Quantum Max Cut on a graph with 6 vertices and 11 edges, with weights

On 6 qubits, hᵢⱼ = (1 − SWAPᵢⱼ)/2 projects on a singlet. Bound the top eigenvalue λ of Σ w hᵢⱼ over the 11 edges:
w = 3 on 5–6
w = 2 on 1–5, 2–3, 2–4, 3–4, 4–5
w = 1 on 1–2, 1–3, 2–6, 3–5, 4–6

Bounds are rounded outwards (lower ones down, upper ones up). Percentages come from the printed bounds, and the share of λ that the matching achieves is rounded down.

Any state's score bounds λ from below. A maximum cut, {1,3,4,6} | {2,5}, misses 1–3, 3–4, 4–6, and scores 14/2 as a product state. Singlets on the matching 1–2, 3–4, 5–6 leave 1/4 on the other edges, and score 6 + 12/4 = 9.

From above, a star of d edges has Σh ≤ (d+1)/2, so the positive parts of 2⟨h⟩ − 1 form a fractional matching. Its dual, yᵢ + yⱼ ≥ w with y = 3 on {5} and 1 on {2,3,4} (0 elsewhere), gives λ ≤ (18 + 6)/2 = 12.

Squares of Hermitian operators are nonnegative, and expand by h² = h and {hᵢⱼ, hᵢₖ} = (hᵢⱼ + hᵢₖ − hⱼₖ)/2.
  (5 − 3(h₁₂ + h₁₃) − 2h₁₅)² = 25 − 13.5(h₁₂ + h₁₃) − 10h₁₅ − 4.5h₂₃ − 3(h₂₅ + h₃₅), weight 58
  (4 − 2(h₁₂ + h₂₄ + h₂₆) − h₂₃)² = 16 − 7(h₁₂ + h₂₄ + h₂₆) − 4h₂₃ − (h₁₃ + h₃₄ + h₃₆) − 2(h₁₄ + h₁₆ + h₄₆), weight 24
  (8 − 4h₂₄ − 5h₃₄ − 3h₄₅)² = 64 − 32h₂₄ − 37.5h₃₄ − 25.5h₄₅ − 10h₂₃ − 6h₂₅ − 7.5h₃₅, weight 5
  (10 − 4h₁₅ − 2h₃₅ − 5h₄₅ − 6h₅₆)² = 100 − 38h₁₅ − 21h₃₅ − 45h₄₅ − 51h₅₆ − 4h₁₃ − 10h₁₄ − 12h₁₆ − 5h₃₄ − 6h₃₆ − 15h₄₆, weight 35
  (7 − 4h₂₆ − h₄₆ − 5h₅₆)² = 49 − 28h₂₆ − 8.5h₄₆ − 32.5h₅₆ − 2h₂₄ − 10h₂₅ − 2.5h₄₅, weight 28
  (3 − 2(h₂₃ + h₂₄ + h₃₄))² = 9 − 6(h₂₃ + h₂₄ + h₃₄), weight 254
  (3 − 2(h₄₅ + h₄₆ + h₅₆))² = 9 − 6(h₄₅ + h₄₆ + h₅₆), weight 24
The weighted sum is ≥ 0, with constant 58×25 + 24×16 + 5×64 + 35×100 + 28×49 + 254×9 + 24×9 = 9528. Dropping non-edges, each coefficient of −h should reach 955w:
  1–2: 58×13.5 + 24×7 = 951, short by 4
  1–3: 58×13.5 + 24×1 + 35×4 = 947, short by 8
  1–5: 58×10 + 35×38 = 1910
  2–3: 58×4.5 + 24×4 + 5×10 + 254×6 = 1931
  2–4: 24×7 + 5×32 + 28×2 + 254×6 = 1908, short by 2
  2–6: 24×7 + 28×28 = 952, short by 3
  3–4: 24×1 + 5×37.5 + 35×5 + 254×6 = 1910.5
  3–5: 58×3 + 5×7.5 + 35×21 = 946.5, short by 8.5
  4–5: 5×25.5 + 35×45 + 28×2.5 + 24×6 = 1916.5
  4–6: 24×2 + 35×15 + 28×8.5 + 24×6 = 955
  5–6: 35×51 + 28×32.5 + 24×6 = 2839, short by 26
Since h ≤ 1, λ ≤ (9528 + 51.5)/955 < 10.0309.

Diagonalization certifies 9.76430 ≤ λ ≤ 9.76431. Measured from the lower end, the stars are 23% off and these squares 2.7%. At level k of a hierarchy, a semidefinite program finds the best sum of squares of degree-k polynomials in Paulis or swaps:
  Pauli level 1 (15 moments): λ ≤ 12.7016, 30% off
  swap level 1 (60 moments): λ ≤ 9.76431, <0.001% off
  Pauli level 2 (60 moments): λ ≤ 9.76431, <0.001% off
  swap level 2 (75 moments, 0.3 s): λ ≤ 9.76431, <0.001% off

Total spin 3 scores 0. For each lower total spin S, the top eigenvalue, and its bound from swap level 1 with ⟨hS²⟩ = S(S+1)⟨h⟩ imposed:
  S = 2, irrep [5,1], dimension 6 − 1 = 5: 5.577; bound 5.577
  S = 1, irrep [4,2], dimension 15 − 6 = 9: 9.023; bound 9.032
  S = 0, irrep [3,3], dimension 20 − 15 = 5: x/2 ≈ 9.764, where x⁴ − 57x³ + 1179x² − 10427x + 33064 = 0; bound 9.765
Only S = 0 has a bound reaching λ.

By the printed squares alone, the matching achieves 9/10.0309 ≥ 89.7% of λ.